Building the Kantorovich potential of five electrons on 11 sites of a square lattice

A finite lattice model has five electrons, at most one per site. The sites are A (0,0), B (1,0), C (2,0), D (0,1), E (1,1), F (2,1), G (3,1), H (4,1), J (0,2), K (3,2), L (4,2):

  A B C
  D E F G H
  J     K L

The Coulomb pair energy 60/r is rounded to w = 60, 42, 30, 27, 21, 20, 19, 17, 15, 15, 13 at squared distances r² = 1, 2, 4, 5, 8, 9, 10, 13, 16, 17, 20. The mean occupations are ρ = A 0.2, B 0.2, C 0.3, D 0.2, E 0.3, F 0.5, G 0.7, H 0.6, J 0.2, K 0.9, L 0.9. A plan is a mixture of configurations (lists of occupied sites) with these means, and V is the least mean repulsion of any plan. No quantum state with these occupations has less.

The pair energies are
   B  C  D  E  F  G  H  J  K  L
A 60 30 60 42 27 19 15 30 17 13
B    60 42 60 42 27 19 27 21 17
C       27 42 60 42 27 21 27 21
D          60 30 20 15 60 19 15
E             60 30 20 42 27 19
F                60 30 27 42 27
G                   60 19 60 42
H                      15 42 60
J                         20 15
K                            60

Given any potential u on the sites, call a configuration's repulsion minus its sum of u its net energy. If c is the lowest of the 462 net energies, averaging gives V ≥ c + Σ u_i ρ_i. Start from the potential of ρ less the one unit of charge nearest the site (its own first), rounded: u = A 75, B 99, C 117, D 81, E 116, F 153, G 178, H 152, J 76, K 168, L 151. The lowest is AFHKL, with c = 333 − 75 − 153 − 152 − 168 − 151 = −366, so V ≥ −366 + 715.5 = 349.5.

If every lowest configuration has at most k electrons in a set S, but ρ(S) > k, raising u on S by δ gains δ(ρ(S) − k), until a fuller configuration ties. Each step scans many sets for an S with a large gain. It lists the configurations that are lowest, then one that ties with them soonest and its present net energy. A site written twice counts double, and is raised by 2δ.
1. S = EFG has ρ = 1.5 but gets 1 from AFHKL. CEGKL has 2 there, at 370 − 117 − 116 − 178 − 168 − 151 = −360, so δ = 6. Now u = (75, 99, 117, 81, 122, 159, 184, 152, 76, 168, 151), c = −372, V ≥ 352.5.
2. S = GHKL has ρ = 3.1 but gets 3 from AFHKL, CEGKL. EGHKL has 4 there, at 420 − 122 − 184 − 152 − 168 − 151 = −357, so δ = 15. Now u = (75, 99, 117, 81, 122, 159, 199, 167, 76, 183, 166), c = −417, V ≥ 354.
3. S = BCFGH has ρ = 2.3 but gets 2 from AFHKL, CEGKL, EGHKL. BFHKL has 3 there, at 360 − 99 − 159 − 167 − 183 − 166 = −414, so δ = 3. Now u = (75, 102, 120, 81, 122, 162, 202, 170, 76, 183, 166), c = −423, V ≥ 354.9.
4. S = FGJKL has ρ = 3.2 but gets 3 from AFHKL, BFHKL, BGHJK, CEGKL, EGHKL. AFGKL has 4 there, at 367 − 75 − 162 − 202 − 183 − 166 = −421, so δ = 2. Now u = (75, 102, 120, 81, 122, 164, 204, 170, 78, 185, 168), c = −429, V ≥ 355.3.
5. S = D has ρ = 0.2 but gets none from AFGKL, AFHKL, BFHKL, BGHJK, BGJKL, CEGKL, EGHKL, FGHJL. DFGHL has 1 there, at 359 − 81 − 164 − 204 − 170 − 168 = −428, so δ = 1. Now u = (75, 102, 120, 82, 122, 164, 204, 170, 78, 185, 168), c = −429, V ≥ 355.5.
6. S = ABCCDFGGHHJKKLL has ρ = 8.1 but gets 8 from AFGKL, AFHKL, BFHKL, BGHJK, BGJKL, CEGKL, DFGHL, DFHKL, EGHKL, FGHJL. CGJKL has 9 there, at 327 − 120 − 204 − 78 − 185 − 168 = −428, so δ = 1. Now u = (76, 103, 122, 83, 122, 165, 206, 172, 79, 187, 170), c = −437, V ≥ 355.6.

The lowest configurations can now be mixed into ρ, and such a plan attains the bound:
probability | configuration | repulsion | sum of u
0.2 | CEGKL | 42 + 42 + 27 + 21 + 30 + 27 + 19 + 60 + 42 + 60 = 370 | 807
0.1 | AFGKL | 27 + 19 + 17 + 13 + 60 + 42 + 27 + 60 + 42 + 60 = 367 | 804
0.1 | AFHKL | 27 + 15 + 17 + 13 + 30 + 42 + 27 + 42 + 60 + 60 = 333 | 770
0.1 | BFHKL | 42 + 19 + 21 + 17 + 30 + 42 + 27 + 42 + 60 + 60 = 360 | 797
0.1 | BGHJK | 27 + 19 + 27 + 21 + 60 + 19 + 60 + 15 + 42 + 20 = 310 | 747
0.1 | CGJKL | 42 + 21 + 27 + 21 + 19 + 60 + 42 + 20 + 15 + 60 = 327 | 764
0.1 | DFGHL | 30 + 20 + 15 + 15 + 60 + 30 + 27 + 60 + 42 + 60 = 359 | 796
0.1 | DFHKL | 30 + 15 + 19 + 15 + 30 + 42 + 27 + 42 + 60 + 60 = 340 | 777
0.1 | EGHKL | 30 + 20 + 27 + 19 + 60 + 60 + 42 + 42 + 60 + 60 = 420 | 857
Hence V = 0.2·370 + 0.1·367 + 0.1·333 + 0.1·360 + 0.1·310 + 0.1·327 + 0.1·359 + 0.1·340 + 0.1·420 = 355.6, which is 57.85 below the mean field, Σ_{i<j} w_ij ρ_i ρ_j = 413.45. Relative to that 57.85, the gap was 11% initially, 5.4% after step 1, 1.2% after step 3 and 0.17% after step 5.

A state with this density exceeds V by its mean net energy above c. The next configurations are AFGHL (1 above), DFGKL (1 above), CDGKL (2 above), DFGHK (2 above), FGJKL (2 above) and FHJKL (2 above). So any state with this density, quantum or classical, whose repulsion is at most 355.7 has at least 90% of its probability on the eleven lowest ones.